A particle in a wavy disc with the harmonics 4, 5 and 6

A hard wall follows (ρ cos t, ρ sin t), with ρ = 1 + 0.05 cos 4t + 0.05 cos 5t − 0.05 cos 6t. Bound the lowest eigenvalue λ of the continuum −∇² inside.

Bounds, including those on the sums u and v, are rounded outwards (lower ones down, upper ones up). Percentages come from the printed bounds.

The area is 1.00375π, so Faber–Krahn gives λ ≥ 5.761. In polar coordinates, these two sums solve −∇²ψ = k²ψ exactly, for k = 2.39 and 2.51:

u = J₀(2.39r) − 0.01 J₃(2.39r) cos 3θ + 0.98 J₄(2.39r) cos 4θ + 4 J₅(2.39r) cos 5θ − 20 J₆(2.39r) cos 6θ
v = J₀(2.51r) + 0.01 J₁(2.51r) cos θ + 0.07 J₂(2.51r) cos 2θ + 0.02 J₃(2.51r) cos 3θ + 0.79 J₄(2.51r) cos 4θ + 2.8 J₅(2.51r) cos 5θ − 14 J₆(2.51r) cos 6θ

Along the part of the wall that symmetry doesn't repeat, with each term rounded to three decimals and left out if that gives zero:

t | r | u on the wall | v on the wall
0° | 1.050 | −0.053 − 0.002 + 0.073 + 0.079 − 0.086 = 0.011 | −0.113 + 0.005 + 0.032 + 0.005 + 0.069 + 0.069 − 0.079 = −0.012
15° | 1.038 | −0.039 − 0.002 + 0.035 + 0.020 = 0.014 | −0.099 + 0.005 + 0.028 + 0.003 + 0.033 + 0.017 = −0.013
30° | 0.982 | 0.031 − 0.029 − 0.051 + 0.059 = 0.010 | −0.030 + 0.004 + 0.015 − 0.028 − 0.044 + 0.055 = −0.028
45° | 0.915 | 0.118 + 0.001 − 0.046 − 0.030 = 0.043 | 0.058 + 0.004 − 0.003 − 0.044 − 0.026 = −0.011
60° | 0.950 | 0.072 + 0.002 − 0.026 + 0.025 − 0.049 = 0.024 | 0.011 + 0.003 − 0.015 − 0.004 − 0.025 + 0.022 − 0.045 = −0.053
75° | 1.073 | −0.080 + 0.002 + 0.039 + 0.084 = 0.045 | −0.140 + 0.001 − 0.028 − 0.004 + 0.037 + 0.073 = −0.061
90° | 1.100 | −0.110 + 0.085 + 0.112 = 0.087 | −0.169 − 0.033 + 0.081 + 0.102 = −0.019
105° | 0.977 | 0.037 − 0.001 + 0.029 − 0.055 = 0.010 | −0.024 − 0.001 − 0.027 + 0.003 + 0.027 − 0.048 = −0.070
120° | 0.900 | 0.138 − 0.002 − 0.022 − 0.020 − 0.036 = 0.058 | 0.078 − 0.003 − 0.014 + 0.003 − 0.021 − 0.017 − 0.034 = −0.008
135° | 0.985 | 0.026 − 0.001 − 0.059 + 0.042 = 0.008 | −0.035 − 0.004 + 0.003 − 0.056 + 0.037 = −0.055
150° | 1.068 | −0.074 − 0.039 + 0.074 + 0.095 = 0.056 | −0.134 − 0.004 + 0.016 − 0.037 + 0.064 + 0.087 = −0.008
165° | 1.012 | −0.007 + 0.001 + 0.032 − 0.017 = 0.009 | −0.068 − 0.005 + 0.027 − 0.003 + 0.031 − 0.015 = −0.033
180° | 0.950 | 0.072 + 0.002 + 0.052 − 0.051 − 0.049 = 0.026 | 0.011 − 0.005 + 0.030 − 0.004 + 0.050 − 0.044 − 0.045 = −0.007

A fine grid with a bound on the second derivative proves u ≥ 0.0059 and v ≤ −0.0054 on the whole wall. As v(0) = 1, a nodal domain of v lies inside, so λ ≤ 2.51² = 6.3001. If u were negative somewhere inside, that nodal domain would have the level 2.39², and so by Faber–Krahn an area of at least 1.012π. The area 1.00375π is too small. So u is positive, and by Barta λ ≥ 2.39² = 5.7121, which falls short of the first bound. Linear programs for the coefficients, which must leave a margin for the gaps in the grid, give:

highest order | lower | upper | gap/upper | time
0 | 4.68 | 7.15 | 35% | 0.2 s
1 | 4.71 | 7.08 | 33% | 0.5 s
2 | 4.94 | 6.92 | 29% | 0.4 s
4 | 5.14 | 6.67 | 23% | 0.5 s
7 | 5.78 | 6.22 | 7.1% | 0.6 s
11 | 5.89 | 6.10 | 3.4% | 1.1 s
17 | 5.959 | 6.036 | 1.3% | 1.6 s

The best lower bound, 5.959, beats Faber–Krahn by 3.4%.